The second heavy-hole miniband of a GaAs/AlGaAs superlattice with seven layers in 13.3 nm

At zero in-plane momentum, a heavy hole's envelope u(z) has H = −(d/dz) p (d/dz) + V, with p = (38.1/m) meV nm² for a relative mass m. These model layers repeat without end:

layer | material | d (nm) | V (meV) | m
1 | Al0.3Ga0.7As | 1.2 | 150 | 0.38
2 | GaAs | 3 | 0 | 0.35
3 | Al0.3Ga0.7As | 1.2 | 150 | 0.38
4 | GaAs | 3 | 0 | 0.35
5 | Al0.1Ga0.9As | 1.2 | 50 | 0.36
6 | Al0.4Ga0.6As | 1.2 | 200 | 0.39
7 | GaAs | 2.5 | 0 | 0.35

Enclose miniband 2 for all Bloch vectors, in meV.

All bounds are rounded outwards (lower ones down, upper ones up). Widths, gaps and percentages come from the printed bounds.

A free (Neumann) cut lets u jump, so it can only lower the levels. A hard (Dirichlet) one forces u = 0, and can only raise them. Neither leaves any dependence on the Bloch vector. Cutting all seven interfaces leaves boxes with levels V + p(jπ/d)², from j = 0 if free and j = 1 if hard. Here p ≈ 100.26, 108.86, 100.26, 108.86, 105.833, 97.69, 108.86 and pπ²/d² ≈ 687.2, 119.4, 687.2, 119.4, 725.4, 669.6, 171.9. Rounded outwards, the free levels start 0, 0, 0 and the hard ones 120, 120, 172.

Cutting through the middles of layers 1, 3 and 6 leaves three wells.

between layers | lowest free levels ≥ | lowest hard levels ≤
1 and 3 | 31.9, 132.6 | 63.6, 253.9
3 and 6 | 30.8, 112.1 | 45.6, 171.1
6 and 1 | 42.5 | 83.1

Sorted, these put miniband 2 in [31.9, 63.6] and miniband 3 above 42.5, which doesn't separate them.

Each level is certified by a count. A layer's solution with end values u and w gives ⟨H − E⟩ = a(u² + w²) − 2buw, where q = √(|E − V|/p), a = pq cot qd and b = pq/sin qd (hyperbolic if E < V). Adding these forms gives an exact Schur complement, a cyclic matrix in which neighbouring interfaces couple by −b (the last by +b if u is antiperiodic). So the levels below E number Σ ⌊qd/π⌋, over layers with E > V, plus that matrix's negative pivots (Wittrick–Williams).

By Floquet theory the bottom of miniband 2 is the second antiperiodic level. At E = 42.9, with p and q unrounded in the later columns:

layer | E − V | q | qd | a | b
1 | −107.1 | 1.0335 | 1.240 | 122.56 | 65.44
2 | 42.9 | 0.6278 | 1.883 | −22.08 | 71.82
3 | −107.1 | 1.0335 | 1.240 | 122.56 | 65.44
4 | 42.9 | 0.6278 | 1.883 | −22.08 | 71.82
5 | −7.1 | 0.2590 | 0.311 | 91.02 | 86.79
6 | −157.1 | 1.2681 | 1.522 | 136.29 | 56.80
7 | 42.9 | 0.6278 | 1.569 | 0.09 | 68.34

From the interface before layer 1, the diagonal is 122.65, 100.48, 100.48, 100.48, 68.94, 227.31, 136.38 and the corner entry 68.34. These rounded entries have pivots 123, 65.6, 21.8, −95.9, 123, 166, 1.8, of the same signs as the exact ones, so the count is 0 + 1 = 1 and the bottom is above 42.9.

The top of miniband 2 is the second periodic level. At E = 46.8:

layer | E − V | q | qd | a | b
1 | −103.2 | 1.0145 | 1.217 | 121.26 | 66.00
2 | 46.8 | 0.6557 | 1.967 | −29.86 | 77.37
3 | −103.2 | 1.0145 | 1.217 | 121.26 | 66.00
4 | 46.8 | 0.6557 | 1.967 | −29.86 | 77.37
5 | −3.2 | 0.1739 | 0.209 | 89.47 | 87.56
6 | −153.2 | 1.2523 | 1.503 | 135.08 | 57.28
7 | 46.8 | 0.6557 | 1.639 | −4.89 | 71.54

From the interface before layer 1, the diagonal is 116.37, 91.40, 91.40, 91.40, 59.61, 224.55, 130.19 and the corner entry −71.54. These rounded entries have pivots 116, 54.0, −19.5, 315, 40.6, 35.6, −13.9, of the same signs as the exact ones, so the count is 0 + 2 = 2 and the top is below 46.8.

Bisecting on the same count gives the levels for each choice of cut:

cut at | bottom ≥ | top ≤ | excess over the last row's width | time
every interface | 0 | 120 | 3100% | –
every barrier | 31.9 | 63.6 | 745% | 0.4 s
middle of layer 1 only | 42.6 | 55.6 | 247% | 0.1 s on average
middle of layer 2 only | 38.6 | 57.8 | 412% | –
middle of layer 3 only | 35.6 | 47.0 | 204% | –
middle of layer 4 only | 34.3 | 62.4 | 649% | –
middle of layer 5 only | 41.7 | 54.1 | 231% | –
middle of layer 6 only | 42.62 | 46.72 | 9.3% | –
middle of layer 7 only | 41.76 | 48.71 | 85% | –
no cut | 42.97 | 46.72 | – | 73 ms

The free cut in layer 3 loses about 7.4 at the bottom. Adding γu² just after it and subtracting γu² just before it changes nothing in the uncut crystal, but makes the bound 42.42 at γ = −200, 42.97 at γ = −400 and 42.69 at γ = −810 meV nm. These γ are chosen from the uncut crystal's edge state, as about half, once and twice its p(du/dz)/u ≈ −403 there.

With no cut, the bottom is also at most 42.98 and the top at least 46.71, so the width lies in [3.73, 3.75]. Miniband 1 ends in [33.95, 33.96], so the gap below lies in [9.01, 9.03]. Miniband 3 starts in [62.34, 62.35], so the gap above lies in [15.62, 15.64].